Local-energy lower bounds in the ³Pᵉ sector of charges −1, −1, +5 with masses 1, 1, 3

Particles 1, 2 and 3 have charges −1, −1, +5 and masses 1, 1, 3, and move in continuous space. The first two are identical, with spin ½. With ħ = 1,
H = p₁²/2 + p₂²/2 + p₃²/6 − 5/r₁ − 5/r₂ + 1/r₁₂,
where r₁ and r₂ are measured from particle 3 and p₃ = −p₁ − p₂.
The ³Pᵉ sector has L = 1, even parity and antisymmetry in the positions of 1 and 2. It has no s orbitals, so its continuum starts at E∞ = −2.34375, the 2p energy of the pair (1, 3), whose reduced mass is 0.75. Bound the bottom E₁ of its spectrum from below without knowing any higher level, with gaps relative to the binding energy B = E∞ − E₁.

Bounds and the final range are rounded outwards (lower ends down, upper ends up). Gaps come from the printed numbers.

Barta's inequality. Every function of the sector with L_z = 1 is A times a function of r₁, r₂, r₁₂, with wⱼ = xⱼ + iyⱼ and A = w₁z₂ − z₁w₂. Take φ = N exp(−S) with N = A, which needn't be normalizable. Writing ψ = φf gives ⟨H⟩ = ∫ |φ|² Σᵢ|∇ᵢf|²/(2mᵢ) + ⟨Hφ/φ⟩, so E₁ is at least the infimum of the local energy Hφ/φ = V + Σᵢ(ΔᵢS − |∇ᵢS|² + 2∇ᵢS·∇ᵢN/N)/(2mᵢ), as the kinetic energy annihilates N. The poles of the potential V cancel if S's slope in each distance is exactly that pair's reduced mass times its attraction, divided by 1 plus the order of N's zero where that pair meets, here 0.75 × 5/2 and −0.5 × 1/2. That gives S₀ = 1.875r₁ + 1.875r₂ − 0.25r₁₂ and, with θᵢ the angle at particle i,
Hφ/φ = −4.75 + 0.46875 cos θ₁ + 0.46875 cos θ₂ − 1.171875 cos θ₃.
This is least on a straight line, since a stationary triangle would need all three cosines' coefficients to share a strict sign. With particle 1, 2 or 3 in the middle it is −5.921875, −5.921875 or −2.640625, so E₁ ≥ −5.921875. Dropping the repulsion and p₃² gives −6.25, which is worse. From above, 154 Hylleraas terms give E₁ ≤ −4.125214, which sets the scale B ≈ 1.781.

Cubic corrections. Take S = S₀ + P/(ℓ² + r₁² + r₂²) with ℓ = 2, where the cubic P leaves those slopes unchanged wherever two particles meet. Hφ/φ is concave in P, so the best P solves a convex problem. Its terms were dropped one at a time, always the one least missed on a sample of triangles. The table admits them in the reverse order, and gives the best bound so far:
term added | E₁ ≥ | gap/B
r₁₂² | −5.921875 | 1.0
(r₁³ + r₂³) | −4.974 | 0.48
(r₁ + r₂)(r₁r₂ − r₁₂²) | −4.764 | 0.36
[r₁r₂(r₁ + r₂ − r₁₂) + r₁₂(r₁² + r₂²)/2] | −4.734 | 0.34
r₁₂³ | −4.481 | 0.20
(r₁² + r₂²) | −4.421 | 0.17
With all the terms, ℓ = 0.7 gives −4.519, ℓ = 5 gives −4.525 and ℓ = 10 gives −4.785.

Certificates. Clearing denominators turns Hφ/φ − E into a polynomial of degree 11, and its Bernstein coefficients are checked to be nonnegative on boxes of size and shape that cover all triangles, however large. With P's coefficients rounded, which can cost a little,
P = 0.83r₁₂² − 0.58(r₁³ + r₂³) proves E₁ ≥ −4.977;
P = 0.75r₁₂² − 0.38(r₁³ + r₂³) − 0.073(r₁ + r₂)(r₁r₂ − r₁₂²) proves E₁ ≥ −4.768;
P = 0.456(r₁² + r₂²) + 0.578r₁₂² − 0.529(r₁³ + r₂³) − 0.134r₁₂³ − 0.265(r₁ + r₂)(r₁r₂ − r₁₂²) + 0.276[r₁r₂(r₁ + r₂ − r₁₂) + r₁₂(r₁² + r₂²)/2] proves E₁ ≥ −4.422. On a few triangles, the local energy of S₀ compares as follows with that for the last P, whose three parts use the unrounded slopes:
r₁, r₂, r₁₂ | Hφ/φ for S₀ | S's three slopes | V | terms linear in S | quadratic term | Hφ/φ
0.7, 1.4, 0.7 | −5.92 | 1.86, 1.63, −0.0238 | −9.29 | 10.02 | −5.09 | −4.36
0.7, 1.4, 1.4 | −4.52 | 1.85, 1.62, 0.131 | −10.00 | 10.31 | −4.54 | −4.23
0.7, 1.4, 2.1 | −2.64 | 1.86, 1.61, 0.224 | −10.24 | 10.29 | −3.87 | −3.82
0.7, 3.5, 4.2 | −2.64 | 1.93, 1.19, 0.240 | −8.33 | 8.44 | −3.46 | −3.35
1.4, 2.1, 2.8 | −3.72 | 1.71, 1.42, 0.266 | −5.60 | 5.12 | −3.80 | −4.28
4.2, 5.6, 7 | −4.09 | 1.62, 1.32, 0.222 | −1.94 | 1.66 | −3.41 | −3.69

What holds the cubic bound down at ℓ = 2. The dual optimum (uncertified) is a distribution over the triangles where Hφ/φ is least, here with r₁ ≤ r₂. Each row merges nearby triangles and shows the heaviest:
weight | r₁, r₂, r₁₂
66% | 1.39, 1.39, 2.13
12% | ≈ 0, 1.37, 1.37 (flat)
12% | infinitely large, as 0.50 : 1.00 : 0.50 (flat)
10% | 0.651, 0.984, 0.333 (flat)
< 1% | all others

Higher degrees. Take S = S₀ + P/(ℓ² + r₁² + r₂²)ⁿ, with P of degree 2n + 1 and ℓ from a coarse scan:
n | coefficients | ℓ | E₁ ≥ | gap/B | seconds
1 | 6 | 2 | −4.421 | 0.17 | 0.4
2 | 23 | 2 | −4.156 | 0.017 | 1
3 | 55 | 1 | −4.13049 | 0.0030 | 8
4 | 106 | 1 | −4.126057 | 4.7e-4 | 50
So −4.126057 ≤ E₁ ≤ −4.125214. The binding energy lies between 1.781464 and 1.782307.